A ladder of bounds on the lowest ¹A₁, ³A₁ and ³B₂ levels of LiH₄⁵⁺ (trigonal bipyramid, R = 1.5 bohr)

Two electrons move in the continuum around fixed nuclei: H(1) and H(2) are the poles of a trigonal bipyramid with every edge R, and Li, H(3) and H(4) go round its equator, where R = 1.5. In atomic units Ĥ = h₁ + h₂ + 1/r₁₂, with h = −∇²/2 − 1/r_H(1) − 1/r_H(2) − 3/r_Li − 1/r_H(3) − 1/r_H(4). Energies omit the nuclear repulsion, 5·1/1.5 + 4·3/1.5 + 1/2.449 ≈ 11.742. The point group is C2v, with H(1) at (0, 1.22, −0.25), Li at (0, 0, 0.62) and H(3) at (0.75, 0, −0.68) and the others placed by symmetry. In each of the sectors ¹A₁ (totally symmetric), ³A₁ and ³B₂ (transforming like y), the levels are E₀ ≤ E₁ ≤ …, with each multiplet counted once. Enclose E₀.

Bounds are rounded outwards (lower ones and ρ down, upper ones up). Percentage gaps come from the printed numbers.

The simplest bound unites the centres. With the hydrogen-like g_A = −∇²/2 − 7/r_A, h = (1/7)g_H(1) + (1/7)g_H(2) + (3/7)g_Li + (1/7)g_H(3) + (1/7)g_H(4), so dropping the repulsion and filling each g's shells gives at least −49 for singlets (1s²) and −30.625 for triplets (1s 2s). The states of h below −1.14 are counted by the eigenvalues above 1 of its Birman–Schwinger kernel. Expanding that in 1925 Sturmians, with a bound on the rest, shows that eigenvalue number 30 is at most 0.957, so there are only 29: 12×a₁ + 7×b₂ + 7×b₁ + 3×a₂. Gaussian orbitals |i⟩ approximate those, and 3×a₁ + b₂ + b₁ more allow for correlation. Bounds on their residuals prove h ≥ Σ eᵢ|i⟩⟨i| − 1.14(1 − P), where P projects on all 34. These are the main ones used below, with their radius about the centre of charge, their mean inverse distance from each kind of centre (which shows where they sit) and their e:

orbital | √⟨r²⟩ | ⟨1/r_H(1)⟩ | ⟨1/r_Li⟩ | ⟨1/r_H(3)⟩ | e
1a₁ | 0.801 | 0.69 | 2.94 | 0.70 | −7.219
2a₁ | 1.16 | 0.80 | 1.01 | 1.07 | −4.540
1b₂ | 1.35 | 0.97 | 0.83 | 0.68 | −3.955
3a₁ | 1.8 | 0.70 | 0.83 | 0.57 | −3.047
4a₁ | 1.8 | 0.67 | 0.71 | 0.68 | −2.718
2b₂ | 1.8 | 0.65 | 0.73 | 0.57 | −2.535
5a₁ | 1.9 | 0.59 | 0.68 | 0.65 | −2.467
3b₂ | 2.6 | 0.50 | 0.50 | 0.43 | −2.005
4b₂ | 2.6 | 0.54 | 0.46 | 0.46 | −1.624

¹A₁ has 15·16/2 (a₁⊗a₁) + 8·9/2 (b₂⊗b₂) + 8·9/2 (b₁⊗b₁) + 3·4/2 (a₂⊗a₂) = 198 configurations. ³A₁ has 15·14/2 (a₁⊗a₁) + 8·7/2 (b₂⊗b₂) + 8·7/2 (b₁⊗b₁) + 3·2/2 (a₂⊗a₂) = 164 configurations. ³B₂ has 15·8 (a₁⊗b₂) + 8·3 (b₁⊗a₂) = 144 configurations. Without repulsion a configuration has its bare energy, the sum of its e. A state with an electron outside P is only known to lie above −7.219 − 1.14 = −8.359, a ceiling on every bound from these orbitals. Bazley's projection restores part of the repulsion: by Cauchy–Schwarz, 1/r₁₂ is at least the operator that is (Q r₁₂ Q)⁻¹ on a set Q of configurations and 0 elsewhere, so that replacement lowers every level.

Alone in Q, a configuration is lifted by 1/⟨r₁₂⟩, which is less than its true ⟨1/r₁₂⟩, while the others stay at their bare energies. The lowest few are:

sector | configuration | bare | ⟨r₁₂⟩ | bare + 1/⟨r₁₂⟩ | ⟨1/r₁₂⟩
¹A₁ | (1a₁)² | −7.219 − 7.219 = −14.438 | 0.7492 | −13.10 | 1.83
¹A₁ | 1a₁ 2a₁ | −7.219 − 4.540 = −11.759 | 1.374 | −11.03 | 1.00
¹A₁ | 1a₁ 3a₁ | −7.219 − 3.047 = −10.266 | 1.651 | −9.66 | 0.806
¹A₁ | 1a₁ 4a₁ | −7.219 − 2.718 = −9.937 | 1.783 | −9.38 | 0.731
³A₁ | 1a₁ 2a₁ | −7.219 − 4.540 = −11.759 | 1.514 | −11.10 | 0.753
³A₁ | 1a₁ 3a₁ | −7.219 − 3.047 = −10.266 | 1.695 | −9.68 | 0.684
³A₁ | 1a₁ 4a₁ | −7.219 − 2.718 = −9.937 | 1.821 | −9.39 | 0.656
³A₁ | 1a₁ 5a₁ | −7.219 − 2.467 = −9.686 | 2.059 | −9.20 | 0.584
³B₂ | 1a₁ 1b₂ | −7.219 − 3.955 = −11.174 | 1.523 | −10.52 | 0.758
³B₂ | 1a₁ 2b₂ | −7.219 − 2.535 = −9.754 | 1.834 | −9.21 | 0.661
³B₂ | 1a₁ 3b₂ | −7.219 − 2.005 = −9.224 | 2.553 | −8.83 | 0.476
³B₂ | 1a₁ 4b₂ | −7.219 − 1.624 = −8.843 | 2.644 | −8.46 | 0.447

With Q made of all configurations of the lowest orbitals (43 s in all), each sector's first two levels are bounded as follows:

orbitals | size of Q in ¹A₁ | E₀ ≥ | E₁ ≥ | size of Q in ³A₁ | E₀ ≥ | E₁ ≥ | size of Q in ³B₂ | E₀ ≥ | E₁ ≥
1 | 1 | −13.104 | −11.759 | 0 | −11.759 | −10.266 | 0 | −11.174 | −9.754
2 | 3 | −13.065 | −10.981 | 1 | −11.099 | −10.266 | 0 | −11.174 | −9.754
3 | 4 | −13.062 | −10.977 | 1 | −11.099 | −10.266 | 2 | −10.517 | −9.754
4 | 5 | −13.060 | −10.975 | 1 | −11.099 | −10.266 | 2 | −10.517 | −9.754
6 | 12 | −13.035 | −10.962 | 6 | −11.085 | −9.686 | 4 | −10.509 | −9.754
9 | 21 | −13.023 | −10.940 | 12 | −11.074 | −9.674 | 10 | −10.498 | −9.224
13 | 34 | −13.015 | −10.928 | 21 | −11.069 | −9.669 | 21 | −10.484 | −9.190
29 | 140 | −12.999 | −10.914 | 111 | −11.061 | −9.652 | 105 | −10.477 | −9.168
31 | 167 | −12.976 | −10.900 | 136 | −11.051 | −9.639 | 119 | −10.474 | −9.168
34 | 198 | −12.909 | −10.867 | 164 | −11.043 | −9.632 | 144 | −10.466 | −9.149

For a normalized ψ of K symmetrized correlated Gaussians, λ = ⟨Ĥ⟩ is an upper bound and r = (Ĥ − λ)ψ is the residual. If λ < ρ ≤ E₁, then (Ĥ − E₀)(Ĥ − ρ) ≥ 0, which gives Temple's E₀ ≥ λ − ‖r‖²/(ρ − λ). Even with half its kinetic energy, h is certified to stay above −13. So with T the electrons' kinetic energy and any s > 0, Ĥ + c ≥ (T + s)/2 for c = 26 + s/2. Dividing the product by Ĥ + c discounts the residual's short wavelengths, and gives the weighted bound E₀ ≥ λ − μ(ρ + c)/(ρ − λ) for a certified μ ≥ 2⟨r|(T + s)⁻¹|r⟩. Both norms are rounded up far enough to cover the rounding of λ.

¹A₁ has ρ = −10.867, s = 5 and c = 28.5:

K | λ | ‖r‖² | μ | Temple's bound | weighted bound | seconds
2 | −12.551 | 34.5 | 0.417 | −33.1 | −16.918 | 0.2
4 | −12.705 | 22.7 | 0.129 | −25.1 | −13.943 | 0.4
8 | −12.748 | 13.9 | 0.0386 | −20.14 | −13.110 | 0.9
16 | −12.7652 | 8.14 | 0.00854 | −17.06 | −12.8446 | 2.5
32 | −12.7682 | 3.28 | 0.00117 | −14.50 | −12.7791 | 5.8
64 | −12.76867 | 1.23 | 0.000124 | −13.416 | −12.76982 | 18
128 | −12.768718 | 0.613 | 1.55×10⁻⁵ | −13.092 | −12.768862 | 66

In the last row ρ − λ = 1.901718, so the weighted bound subtracts 1.55×10⁻⁵·17.633/1.901718 ≤ 0.000144.

³A₁ has ρ = −9.632, s = 5 and c = 28.5:

K | λ | ‖r‖² | μ | Temple's bound | weighted bound | seconds
2 | −10.811 | 25.7 | 0.370 | −32.7 | −16.733 | 0.2
4 | −10.939 | 18.0 | 0.121 | −24.8 | −12.686 | 0.4
8 | −10.997 | 11.4 | 0.0494 | −19.35 | −11.680 | 0.9
16 | −11.017 | 5.74 | 0.0137 | −15.17 | −11.204 | 2.3
32 | −11.0236 | 2.66 | 0.00248 | −12.94 | −11.0573 | 5.7
64 | −11.02458 | 1.38 | 0.000288 | −12.016 | −11.02849 | 16
128 | −11.024680 | 0.579 | 4.46×10⁻⁵ | −11.441 | −11.025285 | 59

In the last row ρ − λ = 1.392680, so the weighted bound subtracts 4.46×10⁻⁵·18.868/1.392680 ≤ 0.000605.

³B₂ has ρ = −9.149, s = 5 and c = 28.5:

K | λ | ‖r‖² | μ | Temple's bound | weighted bound | seconds
2 | −10.241 | 22.8 | 0.355 | −31.2 | −16.532 | 0.2
4 | −10.375 | 16.3 | 0.107 | −23.7 | −12.064 | 0.3
8 | −10.423 | 9.57 | 0.0365 | −17.94 | −10.978 | 0.8
16 | −10.438 | 4.99 | 0.00855 | −14.31 | −10.567 | 2.3
32 | −10.4417 | 2.29 | 0.00169 | −12.22 | −10.4670 | 5.0
64 | −10.44237 | 0.925 | 0.000216 | −11.158 | −10.44561 | 18
128 | −10.442456 | 0.473 | 3.32×10⁻⁵ | −10.809 | −10.442953 | 64

In the last row ρ − λ = 1.293456, so the weighted bound subtracts 3.32×10⁻⁵·19.351/1.293456 ≤ 0.000497.

Here are the lower bounds together. In brackets is each one's gap to the best upper bound, relative to the ionization energy (the ion's ground energy, from a separate trial function, less this level's upper bound: −7.216 + 12.768 = 5.552 for ¹A₁, −7.216 + 11.024 = 3.808 for ³A₁, −7.216 + 10.442 = 3.226 for ³B₂).

method | ¹A₁ | ³A₁ | ³B₂
united centres | −49 (653%) | −30.625 (515%) | −30.625 (626%)
bare | −14.438 (30%) | −11.759 (19%) | −11.174 (23%)
Bazley, one configuration | −13.104 (6.0%) | −11.099 (2.0%) | −10.518 (2.3%)
Bazley, 34 orbitals | −12.909 (2.5%) | −11.043 (0.48%) | −10.466 (0.73%)
Temple | −13.092 (5.8%) | −11.441 (11%) | −10.809 (11%)
weighted | −12.768862 (0.0026%) | −11.025285 (0.016%) | −10.442953 (0.015%)
E₀ ∈ | [−12.768862, −12.768718] | [−11.025285, −11.024680] | [−10.442953, −10.442456]

³A₁ − ¹A₁ is in [1.743433, 1.744182], and the first row whose bound on ³A₁ proves that order is "bare". ³B₂ − ¹A₁ is in [2.325765, 2.326406], and the first row whose bound on ³B₂ proves that order is "bare". Adding at least 11.741 for the centres puts ¹A₁ above −1.028, at least 6.194 above separated ground-state Li⁺ + H⁺ + H⁺ + H⁺ + H⁺ (at most −(3 − 5/16)² ≤ −7.222, by a screened 1s² trial function). Adding at least 11.741 for the centres puts ³A₁ above 0.715, at least 5.715 above separated ground-state Li²⁺ + H + H⁺ + H⁺ + H⁺ (−9/2 − 1/2 = −5). The lowest triplet is ³A₁, as the same methods give ³B₂ ≥ −10.442953, ³B₁ ≥ −10.256 and ³A₂ ≥ −9.035. The last trial functions have these means, which are not bounds (Σ runs over the electrons, and equivalent centres are averaged):

state | kinetic energy | r₁₂ | 1/r₁₂ | Σ1/r_H(1) | Σ1/r_Li | Σ1/r_H(3)
¹A₁ | 6.971 | 0.904 | 1.497 | 1.401 | 5.181 | 1.446
³A₁ | 6.297 | 1.60 | 0.706 | 1.472 | 3.857 | 1.755
³B₂ | 5.887 | 1.64 | 0.698 | 1.657 | 3.657 | 1.372